Diamagnetism and the Landau bound combined

(a) A particle in the plane has H = Π² + V, where Π = p − A and ħ = 2m = 1. The field curl A is B = 6r², and V = r⁴ − 3r². Enclose its lowest energy E₀ over all angular momenta.
(b) As in (a), with V = 2r⁴ − 3r².
(c) As in (a), with V = 3r⁴ − 3r².

Bounds are rounded outwards (lower ones down, upper ones up). Gaps and percentages come from the rounded numbers as printed.

(a) As [Π₁, Π₂] = iB, Π² − B is a square. By the diamagnetic inequality also Π² ≥ div W − W² for any radial field W, with div W = W′ + W/r. Mixing them in shares θ and 1 − θ gives H ≥ U = V + θB + (1 − θ)(div W − W²).

θ = 1 has U = r⁴ + 3r², and so E₀ ≥ 0.

θ = 0 with W = 2r²/3 − r/3 has
  U = r⁴ − 3r² + (−4r⁴/9 + 4r³/9 − r²/9 + 2r − 2/3) = 5r⁴/9 + 4r³/9 − 28r²/9 + 2r − 2/3
  U + 7/8 = 5r⁴/9 + 4r³/9 − 28r²/9 + 2r + 5/24 = r(r − 7/6)²(5r/9 + 47/27) + (7/36)(r − 1)² + 19r/972 + 1/72 ≥ 0
so E₀ ≥ −7/8 = −0.875.

θ = 2/3 with W = r²/3 + 7r/3 has
  U = r⁴ − 3r² + (2/3)·6r² + (1/3)(−r⁴/9 − 14r³/9 − 49r²/9 + r + 14/3) = 26r⁴/27 − 14r³/27 − 22r²/27 + r/3 + 14/9
  U − 7/5 = 26r⁴/27 − 14r³/27 − 22r²/27 + r/3 + 7/45 = (r − 4/5)²(26r²/27 + 46r/45 + 46/225) + 7r/1125 + 139/5625 ≥ 0
so E₀ ≥ 7/5 = 1.4.

Upper bound. Take A azimuthal, of size 3r³/2. Radial states see the potential 9r⁶/4 + r⁴ − 3r². Take ψ = (1 + 2r²)φ with φ = e^(−2r²), so that ψ′/φ = −8r³. Averaging over the normalized φ², ⟨rⁿ⁺²⟩/⟨rⁿ⟩ = (n + 2)/8, so ⟨r²⟩ = 1/4, ⟨r⁴⟩ = 1/8, ⟨r⁶⟩ = 3/32, ⟨r⁸⟩ = 3/32 and ⟨r¹⁰⟩ = 15/128. Then
  norm = ⟨4r⁴ + 4r² + 1⟩ = 1/2 + 1 + 1 = 5/2
  kinetic = ⟨64r⁶⟩ = 6
  potential = ⟨9r¹⁰ + 13r⁸ − 23r⁶/4 − 11r⁴ − 3r²⟩ = 135/128 + 39/32 − 69/128 − 11/8 − 3/4 = −25/64
and E₀ ≤ (6 − 25/64)/(5/2) = 359/160 < 2.244.

So 1.400 ≤ E₀ ≤ 2.244, a gap of 26% of ⟨Π²⟩ (3.23). Numerically (uncertified) E₀ ≈ 2.1872. On the same scale the lower bounds 0.000, −0.875 and 1.400 miss it by 68%, 95% and 24%, and the upper by 1.8%.

(b) θ = 1 has U = 2r⁴ + 3r², and so E₀ ≥ 0.

θ = 0 with W = r² + 1/8 has
  U = 2r⁴ − 3r² + (−r⁴ − r²/4 + 3r − 1/64 + 1/(8r)) = r⁴ − 13r²/4 + 3r − 1/64 + 1/(8r)
  r(U − 47/64) = r⁵ − 13r³/4 + 3r² − 3r/4 + 1/8 = (r − 1)²[(1/2)(r − 1/2)² + r³ + 11r²/8] + r⁴/8 ≥ 0
so E₀ ≥ 47/64 > 0.734.

θ = 1/2 with W = 2r²/3 + 5r/3 has
  U = 2r⁴ − 3r² + (1/2)·6r² + (1/2)(−4r⁴/9 − 20r³/9 − 25r²/9 + 2r + 10/3) = 16r⁴/9 − 10r³/9 − 25r²/18 + r + 5/3
  U − 5/3 = 16r⁴/9 − 10r³/9 − 25r²/18 + r = r(r − 2/3)²(16r/9 + 7/27) + r(r − 11/12)² + 173r/3888 ≥ 0
so E₀ ≥ 5/3 > 1.666.

Upper bound. Take A azimuthal, of size 3r³/2. Radial states see the potential 9r⁶/4 + 2r⁴ − 3r². Take ψ = (1 + 2r²)φ with φ = e^(−2r²), so that ψ′/φ = −8r³. Averaging over the normalized φ², ⟨rⁿ⁺²⟩/⟨rⁿ⟩ = (n + 2)/8, so ⟨r²⟩ = 1/4, ⟨r⁴⟩ = 1/8, ⟨r⁶⟩ = 3/32, ⟨r⁸⟩ = 3/32 and ⟨r¹⁰⟩ = 15/128. Then
  norm = ⟨4r⁴ + 4r² + 1⟩ = 1/2 + 1 + 1 = 5/2
  kinetic = ⟨64r⁶⟩ = 6
  potential = ⟨9r¹⁰ + 17r⁸ − 7r⁶/4 − 10r⁴ − 3r²⟩ = 135/128 + 51/32 − 21/128 − 5/4 − 3/4 = 31/64
and E₀ ≤ (6 + 31/64)/(5/2) = 83/32 < 2.594.

So 1.666 ≤ E₀ ≤ 2.594, a gap of 29% of ⟨Π²⟩ (3.20). Numerically (uncertified) E₀ ≈ 2.5539. On the same scale the lower bounds 0.000, 0.734 and 1.666 miss it by 80%, 57% and 28%, and the upper by 1.3%.

(c) θ = 1 has U = 3r⁴ + 3r², and so E₀ ≥ 0.

θ = 0 with W = 7r²/5 + 1/4 has
  U = 3r⁴ − 3r² + (−49r⁴/25 − 7r²/10 + 21r/5 − 1/16 + 1/(4r)) = 26r⁴/25 − 37r²/10 + 21r/5 − 1/16 + 1/(4r)
  r(U − 8/5) = 26r⁵/25 − 37r³/10 + 21r²/5 − 133r/80 + 1/4 = (r − 5/6)²[(529/324)(r − 54/115)² + 26r³/25 + 163r²/1620] + 109r²/1350 + r/432 ≥ 0
so E₀ ≥ 8/5 = 1.6.

θ = 1/2 with W = r² + 2r has
  U = 3r⁴ − 3r² + (1/2)·6r² + (1/2)(−r⁴ − 4r³ − 4r² + 3r + 4) = 5r⁴/2 − 2r³ − 2r² + 3r/2 + 2
  U − 15/8 = 5r⁴/2 − 2r³ − 2r² + 3r/2 + 1/8 = (r − 7/8)²(5r²/2 + 19r/8 + 575/3712) + (81/928)(r − 13/48)² ≥ 0
so E₀ ≥ 15/8 > 1.87.

Upper bound. Take A azimuthal, of size 3r³/2. Radial states see the potential 9r⁶/4 + 3r⁴ − 3r². Take ψ = (1 + 3r²/2)φ with φ = e^(−2r²), so that ψ′/φ = −6r³ − r. Averaging over the normalized φ², ⟨rⁿ⁺²⟩/⟨rⁿ⟩ = (n + 2)/8, so ⟨r²⟩ = 1/4, ⟨r⁴⟩ = 1/8, ⟨r⁶⟩ = 3/32, ⟨r⁸⟩ = 3/32 and ⟨r¹⁰⟩ = 15/128. Then
  norm = ⟨9r⁴/4 + 3r² + 1⟩ = 9/32 + 3/4 + 1 = 65/32
  kinetic = ⟨36r⁶ + 12r⁴ + r²⟩ = 27/8 + 3/2 + 1/4 = 41/8
  potential = ⟨81r¹⁰/16 + 27r⁸/2 + 9r⁶/2 − 6r⁴ − 3r²⟩ = 1215/2048 + 81/64 + 27/64 − 3/4 − 3/4 = 1599/2048
and E₀ ≤ (41/8 + 1599/2048)/(65/32) = 2419/832 < 2.91.

So 1.87 ≤ E₀ ≤ 2.91, a gap of 32% of ⟨Π²⟩ (3.22). Numerically (uncertified) E₀ ≈ 2.874. On the same scale the lower bounds 0.00, 1.60 and 1.87 miss it by 89%, 40% and 31%, and the upper by 1.1%.